Ising three-leg ladder, with J₁, J₂, J₃, J₄ and h

Each cell of an infinite three-leg ladder has spins a, b and c, each ±1. A prime marks a spin of the previous cell. The energy is the sum over cells of w = J₁(ab + bc) + J₂(aa′ + cc′) + J₃bb′ + J₄(ab′ + bc′) − h(a + b + c). Bound the least energy per cell, E₀, over all sequences, for (J₁, J₂, J₃, J₄, h) = (1, 2, 2, 1, 3), (−1, −2, 1, 2, 2) and (3, 4, 1, 3, 3).

A sequence is a walk v → v′ on 8 states, the last cell, and w(x) is the cost of appending x. For any function u, u(v′) − u(v) telescopes, so E₀ ≥ min [w + u(v′) − u(v)] over all steps. Any cycle's mean cost is an upper bound, and the best u reaches the minimum mean cycle.

For (1, 2, 2, 1, 3), no step is cheaper than appending +++ to −−−, so E₀ ≥ 2 − 4 − 2 − 2 − 9 = −15. Let fₖ(v) = min [w + fₖ₋₁(v′)], with f₀ = 0, be the least cost of k steps from v.

v | w(+++) | w(++−) | w(+−+) | w(+−−) | w(−++) | w(−+−) | w(−−+) | w(−−−) | f₁ | f₂ | f₃ | f₄ | f₅
+++ | 1 | 1 | −3 | 1 | −1 | −1 | −1 | 3 | −3 | −12 | −17 | −24 | −31
++− | −5 | 3 | −5 | 7 | −7 | 1 | −3 | 9 | −7 | −14 | −21 | −26 | −33
+−+ | −5 | −5 | −1 | 3 | −3 | −3 | 5 | 9 | −5 | −12 | −19 | −26 | −31
+−− | −11 | −3 | −3 | 9 | −9 | −1 | 3 | 15 | −11 | −16 | −23 | −28 | −35
−++ | −3 | −3 | −7 | −3 | 3 | 3 | 3 | 7 | −7 | −14 | −19 | −26 | −33
−+− | −9 | −1 | −9 | 3 | −3 | 5 | 1 | 13 | −9 | −14 | −21 | −28 | −35
−−+ | −9 | −9 | −5 | −1 | 1 | 1 | 9 | 13 | −9 | −16 | −23 | −30 | −35
−−− | −15 | −7 | −7 | 5 | −5 | 3 | 7 | 19 | −15 | −18 | −27 | −32 | −39

Cutting the walk into free pieces of k steps gives E₀ ≥ min fₖ/k = −15, −9, −9, −8, −39/5. Karp's algorithm finds the cycle (++− −++ +−+), which gives E₀ ≤ −19/3, leaving gaps of 34%, 11%, 11%, 6.6%, 5.8%. Gaps are relative to the full range of the energy per cell, from the minimum to the maximum mean cycle, 76/3. Take u = min [fₖ + (19/3)k] over k = 0 to 5. Then no excess Δ = w + u(v′) − u(v) + 19/3 is negative:

v | u | Δ(+++) | Δ(++−) | Δ(+−+) | Δ(+−−) | Δ(−++) | Δ(−+−) | Δ(−−+) | Δ(−−−)
+++ | 0 | 22/3 | 16/3 | 8/3 | 8/3 | 4 | 2 | 2/3 | 2/3
++− | −2 | 10/3 | 28/3 | 8/3 | 32/3 | 0 | 6 | 2/3 | 26/3
+−+ | −2/3 | 2 | 0 | 16/3 | 16/3 | 8/3 | 2/3 | 22/3 | 22/3
+−− | −14/3 | 0 | 6 | 22/3 | 46/3 | 2/3 | 20/3 | 28/3 | 52/3
−++ | −4/3 | 14/3 | 8/3 | 0 | 0 | 28/3 | 22/3 | 6 | 6
−+− | −10/3 | 2/3 | 20/3 | 0 | 8 | 16/3 | 34/3 | 6 | 14
−−+ | −14/3 | 2 | 0 | 16/3 | 16/3 | 32/3 | 26/3 | 46/3 | 46/3
−−− | −26/3 | 0 | 6 | 22/3 | 46/3 | 26/3 | 44/3 | 52/3 | 76/3

Δ vanishes along +−+ → ++− → −++ → +−+, which repeats (++− −++ +−+), so E₀ = (−2J₁ − 2J₂ − J₃ − 2J₄ − 3h)/3 = −19/3. No other cycle ties. A cheapest fault, …(++− −++ +−+) −+− +−+ (++− −++ +−+)…, pays 2/3 on +−+ → −+−. Now vary h ≥ 0 alone. As E₀ is concave, certificates at the crossings and limits (not shown) prove the whole table.

a ground state | E₀ | range
(+++ −−−) | −6 | 0 ≤ h ≤ 8/3
(++− −++ +−+) | (−10 − 3h)/3 | 8/3 ≤ h ≤ 16/3
(+++ +−+) | 2 − 2h | 16/3 ≤ h ≤ 8
(+++) | 10 − 3h | h ≥ 8

For (−1, −2, 1, 2, 2), no step is cheaper than appending +++ to +−+, so E₀ ≥ −2 − 4 − 1 − 6 = −13.

v | w(+++) | w(++−) | w(+−+) | w(+−−) | w(−++) | w(−+−) | w(−−+) | w(−−−) | f₁ | f₂ | f₃ | f₄
+++ | −7 | 3 | −5 | 1 | −1 | 9 | −3 | 3 | −7 | −18 | −25 | −36
++− | −7 | −5 | 3 | 1 | −1 | 1 | 5 | 3 | −7 | −14 | −25 | −32
+−+ | −13 | −3 | −7 | −1 | 1 | 11 | 3 | 9 | −13 | −20 | −31 | −38
+−− | −13 | −11 | 1 | −1 | 1 | 3 | 11 | 9 | −13 | −20 | −31 | −38
−++ | −3 | 7 | −1 | 5 | −5 | 5 | −7 | −1 | −7 | −16 | −23 | −34
−+− | −3 | −1 | 7 | 5 | −5 | −3 | 1 | −1 | −5 | −12 | −21 | −28
−−+ | −9 | 1 | −3 | 3 | −3 | 7 | −1 | 5 | −9 | −16 | −27 | −34
−−− | −9 | −7 | 5 | 3 | −3 | −1 | 7 | 5 | −9 | −16 | −27 | −34

So E₀ ≥ min fₖ/k = −13, −10, −31/3, −19/2. Karp's algorithm finds the cycle (+++ +−+), which gives E₀ ≤ −9, leaving gaps of 22%, 5.6%, 7.4%, 2.8%. Gaps are relative to the full range, 18. Take u = min [fₖ + 9k] over k = 0 to 4. Then no excess Δ = w + u(v′) − u(v) + 9 is negative:

v | u | Δ(+++) | Δ(++−) | Δ(+−+) | Δ(+−−) | Δ(−++) | Δ(−+−) | Δ(−−+) | Δ(−−−)
+++ | 0 | 2 | 12 | 0 | 6 | 8 | 18 | 6 | 12
++− | 0 | 2 | 4 | 8 | 6 | 8 | 10 | 14 | 12
+−+ | −4 | 0 | 10 | 2 | 8 | 14 | 24 | 16 | 22
+−− | −4 | 0 | 2 | 10 | 8 | 14 | 16 | 24 | 22
−++ | 0 | 6 | 16 | 4 | 10 | 4 | 14 | 2 | 8
−+− | 0 | 6 | 8 | 12 | 10 | 4 | 6 | 10 | 8
−−+ | 0 | 0 | 10 | 2 | 8 | 6 | 16 | 8 | 14
−−− | 0 | 0 | 2 | 10 | 8 | 6 | 8 | 16 | 14

Δ vanishes along +−+ → +++ → +−+, which repeats (+++ +−+), so E₀ = 2J₂ − J₃ − 2h = −9. No other cycle ties. A cheapest fault, …(+++ +−+) +−+ (+++ +−+)…, pays 2 on +−+ → +−+. Now vary h ≥ 0 alone.

a ground state | E₀ | range
(+++ +−+) | −5 − 2h | 0 ≤ h ≤ 4
(+++) | −1 − 3h | h ≥ 4

For (3, 4, 1, 3, 3), no step is cheaper than appending +++ to −−−, so E₀ ≥ 6 − 8 − 1 − 6 − 9 = −18.

v | w(+++) | w(++−) | w(+−+) | w(+−−) | w(−++) | w(−+−) | w(−−+) | w(−−−) | f₁ | f₂ | f₃ | f₄
+++ | 12 | 4 | −2 | 2 | −2 | −10 | −4 | 0 | −10 | −22 | −32 | −42
++− | −2 | 6 | −4 | 16 | −16 | −8 | −6 | 14 | −16 | −26 | −36 | −46
+−+ | 4 | −4 | −6 | −2 | 2 | −6 | 4 | 8 | −6 | −20 | −30 | −40
+−− | −10 | −2 | −8 | 12 | −12 | −4 | 2 | 22 | −12 | −22 | −32 | −42
−++ | 4 | −4 | −10 | −6 | 6 | −2 | 4 | 8 | −10 | −20 | −30 | −40
−+− | −10 | −2 | −12 | 8 | −8 | 0 | 2 | 22 | −12 | −20 | −32 | −42
−−+ | −4 | −12 | −14 | −10 | 10 | 2 | 12 | 16 | −14 | −28 | −38 | −48
−−− | −18 | −10 | −16 | 4 | −4 | 4 | 10 | 30 | −18 | −28 | −40 | −50

So E₀ ≥ min fₖ/k = −18, −14, −40/3, −25/2. Karp's algorithm finds the cycle (+++ −+−), which gives E₀ ≤ −10, leaving gaps of 20%, 10%, 8.3%, 6.3%. Gaps are relative to the full range, 40. Take u = min [fₖ + 10k] over k = 0 to 4. Then no excess Δ = w + u(v′) − u(v) + 10 is negative:

v | u | Δ(+++) | Δ(++−) | Δ(+−+) | Δ(+−−) | Δ(−++) | Δ(−+−) | Δ(−−+) | Δ(−−−)
+++ | −2 | 22 | 10 | 10 | 12 | 10 | 0 | 0 | 2
++− | −6 | 12 | 16 | 12 | 30 | 0 | 6 | 2 | 20
+−+ | 0 | 12 | 0 | 4 | 6 | 12 | 2 | 6 | 8
+−− | −2 | 0 | 4 | 4 | 22 | 0 | 6 | 6 | 24
−++ | 0 | 12 | 0 | 0 | 2 | 16 | 6 | 6 | 8
−+− | −2 | 0 | 4 | 0 | 18 | 4 | 10 | 6 | 24
−−+ | −8 | 12 | 0 | 4 | 6 | 28 | 18 | 22 | 24
−−− | −10 | 0 | 4 | 4 | 22 | 16 | 22 | 22 | 40

Δ vanishes along −+− → +++ → −+−, which repeats (+++ −+−), so E₀ = J₃ − 2J₂ − h = −10. Other cycles, such as (++− −++) and (++− −++ +−+), have no excess either. In all, 6 steps on 5 states lie on such cycles. The largest eigenvalue of their adjacency matrix is the root 1.3247 of x³ − x − 1, whose logarithm, 0.281, is the residual entropy per cell. Now vary h ≥ 0 alone.

a ground state | E₀ | range
(+++ −−−) | −9 | 0 ≤ h ≤ 2
(+++ −+−) | −7 − h | 2 ≤ h ≤ 14
(+++) | 21 − 3h | h ≥ 14